Sturmian bounds for Li₃H⁹⁺ as a trigonal pyramid

Nuclei 1–3 (charge 3) are at height z = 0, 1.5 from the z axis, at azimuths 0°, 120° and 240°; nucleus 4 (charge 1) is at (0,0,2). They are held fixed. An electron in ℝ³, at distances r₁, …, r₄ from them, has H = −½Δ − 3/r₁ − 3/r₂ − 3/r₃ − 1/r₄ in atomic units. We enclose its ground energy E.

Bounds are rounded outwards (lower ones down, upper ones up), and the ratios Mv/v up for E's lower bound and down for its upper one. Gaps and percentages of −E come from the printed bounds.

The point group C₃v makes the sites within {1–3} equivalent. The table gives the distances Rᵢⱼ, the potential of the other charges Zⱼ, and ⟨H⟩ (rounded up) in each nucleus's own 1s orbital. Distances, overlaps and matrices are shown rounded, but used unrounded.
site | to 1 | to 2 | to 3 | to 4 | Σ Zⱼ/Rᵢⱼ | 1s energy
1 | 0 | 2.60 | 2.60 | 2.5 | 2.71 | −7.20
4 | 2.5 | 2.5 | 2.5 | 0 | 3.60 | −4.01
Site 1 gives E ≤ −7.20, and merging all 10 units of charge gives E ≥ −50.

In the inner product of −½Δ + k²/2, k/rᵢ = Σₙ Pᵢₙ/n, where Pᵢₙ projects on the n² Sturmians of shell n about site i (hydrogen orbitals, all with exponent k). So H ≥ −k²/2 exactly when K = Σ ZᵢPᵢₙ/n is at most k (Birman–Schwinger). Past shell N, replacing 1/n by 1/(N+1) raises K and gives a lower bound on E, while replacing it by 0 gives an upper bound. As Σₙ Pᵢₙ = 1, either leaves a finite matrix.

For N = 1, K ≤ 5 + ½Σ ZᵢPᵢ₁, and that sum's nonzero eigenvalues are those of Mᵢⱼ = S(Rᵢⱼ)Zⱼ, with the overlap S(R) = (1+kR)e^(−kR). For a positive v, the top one lies between the least and greatest (Mv)ᵢ/vᵢ (Collatz–Wielandt). At k = 6.6, S(2.5) = 1.2×10⁻⁶ and the rest are under 0.0005. With v = 1 the greatest ratio is 3.001. So K ≤ 5 + 3.001/2 ≤ 6.6, and E ≥ −21.78.
For the upper bound, K ≥ Σ ZᵢPᵢ₁. At k = 3, S(2.5) = 0.0047 and S(2.60) = 0.0036. With v = 1 on {1–3} alone the least ratio is 3.021. So K reaches 3.021 ≥ 3, and E ≤ −4.5.

More shells, with k tuned, give these bounds in interval arithmetic. Only functions invariant under C₃v are needed, as the ground state is positive.
N | functions | tail 10/(N+1) | lower | upper | gap/(−E) | time
1 | 2 | 5 | −21.2 | −4.5 | 231% | 30 ms
2 | 7 | 10/3 | −14.3 | −4.5 | 136% | 30 ms
3 | 16 | 5/2 | −11.3 | −4.8 | 90% | 20 ms
4 | 31 | 2 | −9.69 | −5.51 | 58% | 20 ms
6 | 83 | 10/7 | −8.16 | −6.41 | 24% | 40 ms
8 | 174 | 10/9 | −7.68 | −6.85 | 11% | 90 ms
12 | 514 | 10/13 | −7.42 | −7.11 | 4.3% | 0.4 s
16 | 1137 | 10/17 | −7.35 | −7.20 | 2.1% | 2.0 s
19 | 1841 | 1/2 | −7.324 | −7.231 | 1.3% | 8.5 s
From N = 12 to 19 the gap falls like N^−2.6. The upper bound passes site 1's −7.20 by N = 19. An uncertified Ritz calculation in 235 Gaussians gives −7.286.

A cut only misprices the weight beyond it. Here, uncertified, are the N = 19 trial state's weights ⟨Pᵢₙ⟩ in percent, the Gaussians' ⟨1/rᵢ⟩ = −∂E/∂Zᵢ, and the same derivative of the N = 2 lower bound.
site | n=1 | 2 | 3 | 4 | 5 | 6 | 7 | 8 | n>8 | ⟨1/rᵢ⟩ | at N=2
1 | 30.3 | 3.1 | 1.2 | 3.0 | 7.8 | 11.8 | 10.8 | 7.7 | 24.3 | 1.22 | 2.96
4 | <0.1 | 0.2 | 1.3 | 6.0 | 14.2 | 17.6 | 15.3 | 12.7 | 32.7 | 0.410 | 1.78
So ⟨−½Δ⟩ ≈ −7.286 + 9×1.22 + 0.410 ≈ 4.1. Cutting only some sites from 12 shells to 2 drops the lower bound from −7.414 to −12.98 for {1–3} (77% of −E) and −8.080 for {4} (9.2%).

Changing the charge of {1–3}, at N = 12:
charge | E
0.75 | [−1.5324, −1.5301]
1.5 | [−2.978, −2.965]
2.25 | [−4.882, −4.799]
3 | [−7.42, −7.11]
3.75 | [−10.67, −9.93]
4.5 | [−14.7, −13.2]
E is concave in it, with slope −3⟨1/r₁⟩. So the chords from 3 to 2.25 and 3.75 prove 0.99 ≤ ⟨1/r₁⟩ ≤ 1.59.